Gap at charge neutrality of a Dirac cone in a hexagonal superlattice with plane group p3

In the infinite plane, H = σ·p + U + mσz with p = −i∇ and

U = 0.2 C₁
m = 0.3 + 0.2 C₂ − 0.1 C₃
C₁ = cos x + cos y + cos(x − y)
C₂ = sin x − sin y − sin(x − y)
C₃ = sin(2x − y) − sin(x − 2y) − sin(x + y)

The coordinates are the phases of the reciprocal basis vectors b₁ and b₂, the second anticlockwise of the first, and energies are in units of ħ|b₁| times the cone's velocity. Reciprocal vectors G = (h, j) have integer entries, and |G|² = h² + hj + j². Number the bands in order as …, −1, 1, …, continuing from the bare cones. Bound Δ = min E₁(k) − max E₋₁(k).

Bounds, including those on ‖W‖ and |k| below, are rounded outwards (lower ones down, upper ones up). Percentages and bounds on Δ come from the printed numbers.

Subdivision bounds the two entries of W = U + mσz: −0.52 ≤ 0.3 + 0.2 C₁ + 0.2 C₂ − 0.1 C₃ ≤ 0.91 and −1.12 ≤ −0.3 + 0.2 C₁ − 0.2 C₂ + 0.1 C₃ ≤ 0.31. So ‖W‖ ≤ 1.12.

H has no lowest level, so a truncated matrix A gives no bound by itself. In the window |E| < 0.6, and for |k| ≤ 0.578, an omitted wave keeps a margin d = |G| − 0.578 − 1.12 − 0.6. If every d is positive, the omitted block of H − E has an inverse between ±1/d, even while W is being switched on. So by the Schur complement, with N states kept, bands −1 and 1 lie between levels N/2 and N/2 + 1 of A − R and the same levels of A + R, where R = Σ W|p⟩⟨p|W/d over the omitted states. A bound counts only if it falls inside the window. Where a coarse search puts the edges:

states | least d | E₋₁ at Γ, in A | certified | E₁ at Γ, in A | certified
14 | (√3 − 0.578) − 1.72 ≈ −0.57 | −0.2318 | no bound | 0.2413 | no bound
38 | (√7 − 0.578) − 1.72 ≈ 0.35 | −0.2279 | [−0.2305, −0.2251] | 0.2390 | [0.2356, 0.2422]
86 | (√13 − 0.578) − 1.72 ≈ 1.31 | −0.22811 | [−0.22812, −0.22810] | 0.23928 | [0.23926, 0.23929]

In A, E₋₁ is too low with 14 states and too high with 38 states, and E₁ is too low with 38 states and too high with 14 states. The lattice's symmetries, with the spin turned to match, leave 1/3 of the zone, a polygon with corners Γ = (0, 0), M′ = (1/2, −1/2), M = (0, 1/2), K′ = (2/3, −1/3) and K = (1/3, 1/3).

k | bare cones | E₋₁ | E₁
Γ | 0, 0 | [−0.229, −0.228] | [0.239, 0.240]
M′ | −0.50, 0.50 | [−0.436, −0.435] | [0.405, 0.406]
K | −0.58, 0.58 | [−0.516, −0.515] | [0.471, 0.472]
K′ | −0.58, 0.58 | [−0.449, −0.448] | [0.389, 0.390]

A is affine in k. On a triangle, the top Ritz value of A + R in the centre's states up to band −1 is convex, and so greatest at a corner. Six triangles give E₋₁ ≤ −0.157:

corners | top Ritz value there
Γ, M, (1/6, 1/6) | −0.157, −0.413, −0.330
Γ, (1/3, −1/6), K | −0.157, −0.283, −0.460
Γ, M′, (1/3, −1/6) | −0.160, −0.411, −0.317
(1/6, 1/6), M, K | −0.328, −0.417, −0.503
(1/3, −1/6), M′, K′ | −0.316, −0.413, −0.433
(1/3, −1/6), K′, K | −0.301, −0.406, −0.437

For E₁, add to A − R a large multiple of the projector on the centre's states up to band −1. By its rank, the least eigenvalue is still at most the level that bounds E₁. That is concave, and so least at a corner. Six triangles give E₁ ≥ 0.169:

corners | least eigenvalue there
Γ, M, (1/6, 1/6) | 0.169, 0.379, 0.334
Γ, (1/3, −1/6), K | 0.169, 0.281, 0.414
Γ, M′, (1/3, −1/6) | 0.171, 0.374, 0.315
(1/6, 1/6), M, K | 0.331, 0.387, 0.458
(1/3, −1/6), M′, K′ | 0.312, 0.382, 0.370
(1/3, −1/6), K′, K | 0.298, 0.341, 0.396

Conversely, E₋₁ ≥ −0.228117 at Γ and E₁ ≤ 0.239287 there too, so Δ ≤ 0.467404. The slack is the distance to that, as a share of its size. Now bisect the worst cell repeatedly, each half keeping its parent's bound if that is better.

triangles | max E₋₁ ≤ | min E₁ ≥ | Δ ≥ | slack | time
6 + 6 | −0.157 | 0.169 | 0.326 | 30% | 0.1 s
24 + 24 | −0.2263 | 0.2375 | 0.4638 | 0.77% | 0.6 s
100 + 100 | −0.228103 | 0.239268 | 0.467371 | 0.0071% | 2.7 s

So 0.467371 ≤ Δ ≤ 0.467404. Discarding the cells whose bounds rule them out puts the maximum within 0.0091 of Γ and the minimum within 0.019 of Γ, up to symmetry.